Second-order bounds on the occupation of 8b₂ in o-benzyne

o-Benzyne, C₆H₄, has the SMILES C1#CC=CC=C1, whose order numbers its heavy atoms. It is held planar, with these (y, z) in Å and their images under y → −y: C1 (−0.63, 1.55), C3 (1.46, 0.45), C4 (0.70, −0.75), H on C3 (2.55, 0.45), H on C4 (1.23, −1.70). Ĥ is the Coulomb Hamiltonian of 4 electrons (36 more are frozen) in 16 orbitals: 2b₁² 1a₂² of Hartree–Fock (RHF) in cc-pVDZ, and the 14 virtual combinations closest to the STO-3G space. Its rounded integrals define a finite-basis problem, not the continuum one. Energies are in Eh, with totals counted from E(RHF) = −229.404 Eh. The lowest Fock levels are 2b₁ −0.352, 1a₂ −0.350, 8b₂ 0.128, 3b₁ 0.206, 2a₂ 0.259 and 3a₂ 0.477. Percentages are uncertified weights of vectors in excitations i → a of the RHF determinant (only the largest are listed).

ψ is the lowest of 1436 ¹A₁ states (in C₂v), and A is the occupation of 8b₂, the number of electrons in that orbital. Operators are projected on these states. Enclose ⟨A⟩ in ψ with a width quadratic in the error of the trial states φ: Ritz vectors in the Hartree–Fock determinant's Krylov spaces. A sharp floor under the second level may be used. Bounds are rounded outwards. Widths are taken from the printed bounds; other table entries, intermediate steps and diagnostics use unrounded values.

As exceptions, shares of the width and ratios quoted in the text come from the printed numbers. The bound s on the sine of φ's angle to ψ is rounded up.

The one-electron matrix of A has the rounded eigenvalues 0 (×15), 1. Filling the unrounded ones from either end with 2 pairs gives A₋ = 0 ≤ A ≤ A₊ = 2. The second ¹A₁ level (60% 2b₁ → 3b₁), rounded down, is β = 0.258. A verified Cholesky factorization of Ĥ − β plus a rank-one term proves that only ψ lies below it (this step needs the whole matrix, and is not timed below). Let E and a be the means in φ, r = (Ĥ − E)φ, σ = ‖r‖ and f = (A − a)φ. By Temple and Eckart, the sine of φ's angle to ψ is at most s = σ/√(σ² + (β − E)²).

For x ⊥ φ, subtracting [Ĥ, |x⟩⟨φ| − |φ⟩⟨x|] from A leaves ⟨A⟩ unchanged since ψ is an eigenstate (the hypervirial theorem). In φ, the mean becomes a′ = a − 2⟨r, x⟩ and the spread ρ = ‖f − Kx‖, where K is Ĥ − E projected off φ. Splitting ψ along and across φ then puts ⟨A⟩ between a′ ∓ 2sρ + s²(A∓ − a′ ∓ 2σ‖x‖), and solving Kx ≈ f removes the term linear in s.

Krylov 6 has E = −0.0386 and σ = 0.006016, so s = 0.006016/√(0.006016² + 0.2966²) ≈ 0.0203. It has a = 0.000344, ‖f‖ = 0.02517 and ⟨r, f⟩ = 1.01×10⁻⁸. On f, K has mean 0.63575 and root mean square 0.67200, so the best multiple is x = (0.63575/0.67200²) f = 1.41 f, with ρ = 0.02517×√(1 − (0.63575/0.67200)²) ≈ 0.00816. With x minimizing ρ among m vectors f, Kf, …:
m | ms | ρ | ‖x‖ | a′ | 2sρ | lower | upper
0 | – | 0.0252 | 0 | 0.000344 | 0.00102 | A₋ | 0.0022
1 | 5 | 0.00816 | 0.0354 | 0.000344 | 0.000331 | A₋ | 0.0015
2 | 11 | 0.00320 | 0.0411 | 0.000344 | 0.000130 | 0.0002 | 0.0013
4 | 20 | 0.000843 | 0.0425 | 0.000342 | 3.42×10⁻⁵ | 0.00030 | 0.00120
8 | 30 | 8.58×10⁻⁵ | 0.0427 | 0.000342 | 3.48×10⁻⁶ | 0.00033 | 0.00117
16 | 44 | 1.14×10⁻⁶ | 0.0427 | 0.000342 | 4.64×10⁻⁸ | 0.00034 | 0.00117

At m = 4 the bounds are 0.000342 − 3.42×10⁻⁵ − 0.000411×(0.0003 + 0.00051) and 0.000342 + 3.42×10⁻⁵ + 0.000411×(2.000 + 0.00051). The two terms in ρ are then 7.6% of the width. The last x is 74% 2b₁² → 8b₂² and 15% 1a₂² → 8b₂², and its largest contributions to a′ − a are −3.1×10⁻⁶ (1a₂² → 8b₂²), −1.4×10⁻⁶ (2b₁² → 3a₂²) and 8.7×10⁻⁷ (1a₂² → 8b₂ 13b₂).

Diagonalization gives 0.000342, from which these errors are counted. Each row uses the first m within 15% of its best width (before clipping to A's range), and the last column divides its width by 0.000342, the distance from RHF's 0 to the uncertified true 0.000342 (A₋ or A₊ marks a bound no better than that):
φ | dimension | σ | s | error of a | of the last a′ | width at m = 0 | m used | lower | upper | relative width
RHF | 1 | 0.186 | 0.586 | −0.00034 | −0.00034 | 0.69 | 0 | A₋ | 0.69 | 2000
Krylov 2 | 2 | 0.0825 | 0.274 | −4.1×10⁻⁵ | −3.8×10⁻⁵ | 0.17 | 1 | A₋ | 0.16 | 470
Krylov 4 | 4 | 0.0235 | 0.0790 | −4.5×10⁻⁶ | −1.6×10⁻⁶ | 0.017 | 2 | A₋ | 0.014 | 41
Krylov 6 | 6 | 0.00602 | 0.0203 | 2.0×10⁻⁶ | −2.1×10⁻⁷ | 0.0022 | 4 | 0.00030 | 0.00120 | 2.6
Krylov 8 | 8 | 0.00147 | 0.00497 | 2.5×10⁻⁶ | −3.7×10⁻⁸ | 0.00056 | 8 | 0.000341 | 0.000393 | 0.15

For RHF the commutator gains less than 15%. From Krylov 2 to Krylov 8, s falls 55-fold, the plain width 300-fold and the corrected one 3100-fold. The largest changes of occupation from RHF are 2b₁ −0.043, 1a₂ −0.052, 3b₁ +0.052, 2a₂ +0.040 and 3a₂ +0.003 (uncertified).